O(4) quantum rotors on the maple-leaf lattice

Each site of the infinite maple-leaf lattice (the 3.3.3.3.6 tiling, whose bonds form disjoint hexagons, disjoint triangles and dimers) has a unit vector n with 4 components, whose squared angular momentum L² has levels l(l + 2). A site has 2 hexagon bonds, 2 triangle bonds and 1 dimer bond.
H = ½ Σ L_i² − 2 Σ_hexagon n_i·n_j − 4 Σ_triangle n_i·n_j − 2 Σ_dimer n_i·n_j.
Bound the ground-state energy per site, e.

Bounds are rounded outwards (lower ones down, upper ones up). Gaps come from the printed bounds.

Write the coupling as −7n·γn, where the matrix γ has 1/7 on hexagon bonds, 2/7 on triangle bonds and 1/7 on dimer bonds. Then −1 ≤ γ ≤ 1, and dropping L² gives e ≥ −7. Next give each bond the share |γ_ij| of its ends' kinetic energy. Its ground state is rotation invariant, and there it is |γ_ij| times the pendulum L² − 14 cos θ, with cos θ = n_i·n_j, which is tridiagonal on the zonal harmonics C_l, since cos θ C_l = ((l + 2)C_(l+1) + l C_(l−1))/(2l + 2). Its off-diagonal entries are negative, so putting any positive numbers in place of the C_l bounds it by the least ratio of a row's value to its C_l. Successive ratios C_l/C_(l−1) = 0.528, 0.358, 0.253, 0.187, 0.171, 1, 1, … give at least −7.399. The shares add up to ½ per site, so e ≥ −3.700.

Completing a square gives L_i² ≥ div F_i − F_i² for any tangent field F_i. For a matrix B = b(γ), let F_i be the part of (Bn)_i tangent to the sphere, and s = n_i·(Bn)_i. Then L_i² ≥ 3(B_ii − s) + s² − (Bn)_i², and s² − 3s ≥ −9/4. What is left of H is a quadratic form in unit vectors, which its extreme eigenvalue bounds, so
e ≥ (3/2) tr b − 9/8 − ½ max(b² + 14γ),
with the trace taken per site and the maximum over −1 ≤ γ ≤ 1. Closed walks, with steps u = 1/7, v = 2/7 and w = 1/7, give tr γ² = 2u² + 2v² + w² = 11/49, tr γ³ = 6uvw + 2v³ = 4/49, tr γ⁴ = 6u⁴ + 20u²v² + 8u²w² + 8uv²w + 6v⁴ + 8v²w² + w⁴ = 255/2401 and tr γ⁵ = 50u³vw + 30u²v³ + 10u²vw² + 50uv³w + 20uvw³ + 10v⁵ + 10v³w² ≈ 0.0714, while tr γ = 0.
b = 3.11 − 2.25γ has tr b = 3.11 and b² + 14γ = 9.6721 + 0.005γ + 5.0625γ² ≤ 14.74, so e ≥ −3.830.
b = 3.72 − 2.2γ − 1.15γ² has tr b ≈ 3.46184 and b² + 14γ = 13.8384 − 2.368γ − 3.716γ² + 5.06γ³ + 1.3225γ⁴ ≤ 14.137, so e ≥ −3.001.
b = 3.75 − 1.96γ − 0.94γ² − 0.53γ³ has tr b ≈ 3.49571 and b² + 14γ = 14.0625 − 0.7γ − 3.2084γ² − 0.2902γ³ + 2.9612γ⁴ + 0.9964γ⁵ + 0.2809γ⁶ ≤ 14.103, so e ≥ −2.933.
The spherical model's b = √(14 − 14γ) has tr b ≥ 3.5711 by Gauss quadrature, so e ≥ −2.769, which is the spin-wave energy less 9/8.

From above, independent rotors with |ψ|² = exp(κ cos θ) have ⟨cos θ⟩ = m(κ) = I₂(κ)/I₁(κ) and energy (3/8)κm − 7m². At κ = 6.3, m = 0.7733 and e ≤ −2.359. If |ψ|² is the distribution of the directions of correlated Gaussian vectors, the bound is only −1.959.

The table collects the lower bounds, by the degree of b. Gaps to −2.359 are relative to the best trial state's |e|, 2.359.
method | e ≥ | gap | seconds
single bonds | −3.700 | 57% | –
degree 1 | −3.830 | 62% | 0.006
degree 2 | −3.001 | 27% | 0.01
degree 3 | −2.933 | 24% | 0.01
degree 5 | −2.822 | 20% | 0.02
degree 8 | −2.782 | 18% | 0.09
square root | −2.769 | 17% | 0.2
So −2.769 ≤ e ≤ −2.359. Second-order perturbation theory gives −(4 + 16 + 1/2 × 4)/12 ≈ −1.833, above a trial state. Spin waves give −7 + 3/2 × 3.571 ≈ −1.64, above a trial state.

With N components, the coupling scaled as N(N − 1), and the better lower bound's gap relative to the size of the upper bound:
N | factor | e ≥ (bonds) | e ≥ (square root) | e ≤ | state | gap
2 | 1/6 | −0.662 | −0.563 | −0.462 | product | 22%
3 | 1/2 | −1.893 | −1.475 | −1.244 | product | 19%
5 | 5/3 | −6.09 | −4.45 | −3.80 | product | 17%
9 | 6 | −21.42 | −15.02 | −12.96 | product | 16%
16 | 20 | −70.54 | −48.35 | −44.55 | Gaussian | 8.5%
32 | 248/3 | −289.28 | −195.53 | −187.75 | Gaussian | 4.1%